Bosons with density-assisted hopping on the honeycomb lattice with second neighbours at filling 1

Each site of the infinite honeycomb lattice with second neighbours (short bonds to first and long bonds to second neighbours) holds any number of bosons, n = b†b. A site has 3 short bonds and 6 long bonds.
H = −Σ_short K_ij − ½ Σ_long K_ij + Σ u_i, with K_ij = b_i†b_j + (2/3)b_i†(n_i + n_j)b_j + h.c. and u = 15n(n − 1).
Bound e, the lowest energy per site at mean density ⟨n⟩ = 1.

Bounds and percentage ranges are rounded outwards (lower ends down, upper ends up). Gaps and other percentages come from the printed numbers.

Anderson's bound writes H as a sum of overlapping cluster Hamiltonians h, each at least its lowest level. Single bonds need no chemical potential here. Each h conserves N = Σ n, so small N can be diagonalized (levels at or near the minimum are rounded down, to certified floors). For the tail of large N, h is bounded by a sum of one-site floors, since K_ij ≤ κ_i + κ_j with κ = (1/3)n + (4/3)n².
A short bond has h = −K₁₂ + (1/6)(u₁ + u₂). On |1, 1⟩, |2, 0⟩ (symmetrized) it is [0, −10/3; −10/3, 5]. For N = 0…4 the lowest levels are 0, −1, −1.6667, −0.707, 1.313. For whole n the floor is (7/6)n² − (17/6)n ≥ 3n − 7 on each end, so h ≥ 3N − 14, which is at least 1 from N = 5 on.
A long bond has 1/2 times the h of a short bond.
So e ≥ 3/2 × (−1.6667) + 3 × (−0.8334) ≥ −5.001.

For the star of bonds around a site, let h be 0.5u − 1.1n at the centre, plus the mean of 0.24u − 0.14n − 1.5K over its 3 short neighbours, plus the mean of 0.26u − 0.29n − 1.5K over its 6 long neighbours. For N = 0…13 the lowest levels are 0, −1.758, −2.543, −3.151, −3.644, −4.052, −4.387, −4.651, −4.839, −4.943, −4.9446, −4.82, −4.563, −4.181, and none is below −3.683 from there to N = 25. For whole n the floor is 3.5n² − 9.6n ≥ n − 7.2 on the centre, (8/15)n² − (106/75)n ≥ n − 202/75 on each of 3 tips and (19/60)n² − (469/600)n ≥ n − 2.495 on each of 6 tips, so h ≥ N − 30.25, which is at least −4.25 from N = 26 on. The stars add up to H with u replaced by u − 1.53n, so e ≥ 1.53 − 4.9446 ≥ −3.415.

Trial states bound e from above. The best Gutzwiller product of one-site states that was found has probabilities P(0), P(1), … ≈ 0.185, 0.644, 0.157, 0.013, 0.001, <0.001, … with |⟨b⟩| = 0.88. From its unrounded amplitudes, on-site energy 5.9888 and hopping −9.0215 give e ≤ −3.032. Products of clusters of 2 sites, holding 1/3 of the short bonds, give −3.049. Those of 3 sites, holding 4/9 of the short bonds and 1/9 of the long bonds, give −3.059. Those of 4 sites, holding 1/2 of the short bonds and 1/4 of the long bonds, give −3.069.

In the table, a cluster's bonds first have equal weights within a class, each with its share of its ends. Then each u, n and bond gets its own weight. The chemical potential is optimized for every entry. Sectors up to the listed N are certified one by one, on symmetric states, which hold the lowest level by Perron–Frobenius. A 4-clique is four mutually bonded sites. An asterisk means that the tail's floor is reached, so a higher N could do better. The stars worked out above go to a higher N than their row, and prove more. Gaps from the reweighted bounds to −3.069 are relative to T = 8.96, the size of the hopping energy in the cluster product.
clusters | sites | N ≤ | states in the largest sector | e ≥ (equal) | e ≥ (reweighted) | gap | seconds
bonds | 2, 2 | 24 | 13 | −5.001 | −5.001 | 22% | 0.1
triangles | 3, 3, 3 | 8 | 25 | −4.335 | −4.326 | 14% | 0.1
4-cliques | 4 | 10 | 67 | −3.982 | −3.982 | 10% | 0.07
stars | 10 | 24 | 83762 | −3.531* | −3.417* | 3.9% | 44

For the stars, leaving the weights of n or of u unoptimized gives −3.422 or −3.452. With all weights free, also making equivalent sites agree on every P(n) up to n = 4 gives −3.408. Thus −3.408 ≤ e ≤ −3.069, and the Gutzwiller bound is too high by 0.41% to 4.2% of T.

With the hopping scaled by s, using reweighted 4-cliques:
s | e ≥ | Gutzwiller e ≤ | its largest |⟨b⟩|
1/4 | −0.170 | 0.000 | 0
1/2 | −0.821 | −0.007 | 0.27
3/4 | −2.117 | −1.049 | 0.76
5/4 | −6.216 | −5.473 | 0.93
As e is concave in s, the true hopping energy at s = 1 is at least (−6.216 + 3.069)/0.25 = −12.588 and at most (−3.069 + 0.821)/0.5 = −4.496.